Building the Kantorovich potential of four electrons on 8 sites of a honeycomb lattice

A finite lattice model has four electrons, at most two per site. Along two unit vectors at 60°, the sites are A (2,0), B (2,2), C (0,3), D (2,3), E (3,3), F (0,4), G (1,4), H (3,4). The softened Coulomb pair energy 500/√(r² + 4) is rounded to w = 224, 189, 177, 151, 139, 125, 121, 100 at squared distances r² = 1, 3, 4, 7, 9, 12, 13, 21. A pair on one site has w = 250. The mean occupations are ρ = A 0.9, B 0.6, C 0.3, D 0.9, E 0.4, F 0.3, G 0.4, H 0.2. A plan is a mixture of configurations (lists of occupied sites) with these means, and V is the least mean repulsion of any plan. No quantum state with these occupations has less.

The pair energies are
    A   B   C   D   E   F   G   H
A 250 177 151 139 121 125 121 100
B     250 189 224 189 177 189 151
C         250 177 139 224 189 121
D             250 224 189 224 189
E                 250 151 189 224
F                     250 224 139
G                         250 177
H                             250

Given any potential u on the sites, call a configuration's repulsion minus its sum of u its net energy. If c is the lowest of the 266 net energies, averaging gives V ≥ c + Σ u_i ρ_i. Start from the Fermi–Amaldi potential, 3/4 of Σ_j w_ij ρ_j, rounded: u = A 492, B 602, C 530, D 608, E 548, F 532, G 569, H 479. The lowest is ABFH, with c = 869 − 492 − 602 − 532 − 479 = −1236, so V ≥ −1236 + 2212.4 = 976.4.

If every lowest configuration has at most k electrons in a set S, but ρ(S) > k, raising u on S by δ gains δ(ρ(S) − k), until a fuller configuration ties. Each step scans many sets for an S with a large gain. It lists the configurations that are lowest, then one that ties with them soonest and its present net energy.
1. S = BD has ρ = 1.5 but gets 1 from ABFH. ADDF has 2 there, at 1031 − 492 − 608 − 608 − 532 = −1209, so δ = 27. Now u = (492, 629, 530, 635, 548, 532, 569, 479), c = −1263, V ≥ 989.9.
2. S = BDEGH has ρ = 2.5 but gets 2 from ABFH, ADDF. ABDH has 3 there, at 980 − 492 − 629 − 635 − 479 = −1255, so δ = 8. Now u = (492, 637, 530, 643, 556, 532, 577, 487), c = −1279, V ≥ 993.9.
3. S = BCDEFGH has ρ = 3.1 but gets 3 from ABDH, ABFH, ADDF. BBFH has 4 there, at 1045 − 637 − 637 − 532 − 487 = −1248, so δ = 31. Now u = (492, 668, 561, 674, 587, 563, 608, 518), c = −1372, V ≥ 997.
4. S = ABCDEG has ρ = 3.5 but gets at most 3 from ABDH, ABFH, ADDF, BBFH. ABEG has 4 there, at 986 − 492 − 668 − 587 − 608 = −1369, so δ = 3. Now u = (495, 671, 564, 677, 590, 563, 611, 518), c = −1381, V ≥ 998.5.
5. S = CEFH has ρ = 1.2 but gets 1 from ABDH, ABEG, ADDF. ABEF has 2 there, at 940 − 495 − 671 − 590 − 563 = −1379, so δ = 2. Now u = (495, 671, 566, 677, 592, 565, 611, 520), c = −1383, V ≥ 998.9.
6. S = AC has ρ = 1.2 but gets 1 from ABDH, ABEF, ABEG, ADDF, BCDH. ACDD has 2 there, at 1033 − 495 − 566 − 677 − 677 = −1382, so δ = 1. Now u = (496, 671, 567, 677, 592, 565, 611, 520), c = −1384, V ≥ 999.1.
7. S = ACFGH has ρ = 2.1 but gets 2 from ABDH, ABEF, ABEG, ACDD, ADDF, BCDH. ABFH has 3 there, at 869 − 496 − 671 − 565 − 520 = −1383, so δ = 1. Now u = (497, 671, 568, 677, 592, 566, 612, 521), c = −1386, V ≥ 999.2.

The lowest configurations can now be mixed into ρ, and such a plan attains the bound:
probability | configuration | repulsion | sum of u
0.4 | ABEG | 177 + 121 + 121 + 189 + 189 + 189 = 986 | 2372
0.2 | ACDD | 151 + 139 + 139 + 177 + 177 + 250 = 1033 | 2419
0.2 | ADDF | 139 + 139 + 125 + 250 + 189 + 189 = 1031 | 2417
0.1 | ABFH | 177 + 125 + 100 + 177 + 151 + 139 = 869 | 2255
0.1 | BCDH | 189 + 224 + 151 + 177 + 121 + 189 = 1051 | 2437
Hence V = 0.4·986 + 0.2·1033 + 0.2·1031 + 0.1·869 + 0.1·1051 = 999.2, which is 475.85 below the mean field, ½Σ_ij w_ij ρ_i ρ_j = 1475.05. Relative to that 475.85, the gap was 4.8% initially, 1.1% after step 2, 0.15% after step 4 and 0.021% after step 6.

Other starting points would have given:
trial potential | u, rounded | lowest | V ≥ | gap
zero | 0, 0, 0, 0, 0, 0, 0, 0 | AAFH | 839 | 34%
the Hartree potential Σ_j w_ij ρ_j | 656, 802, 706, 811, 731, 709, 759, 639 | ABEG | 987.8 | 2.4%
the potential of ρ less the one unit of charge nearest the site (its own first) | 413, 563, 488, 564, 497, 477, 524, 424 | ACDH, ACEG | 987.8 | 2.4%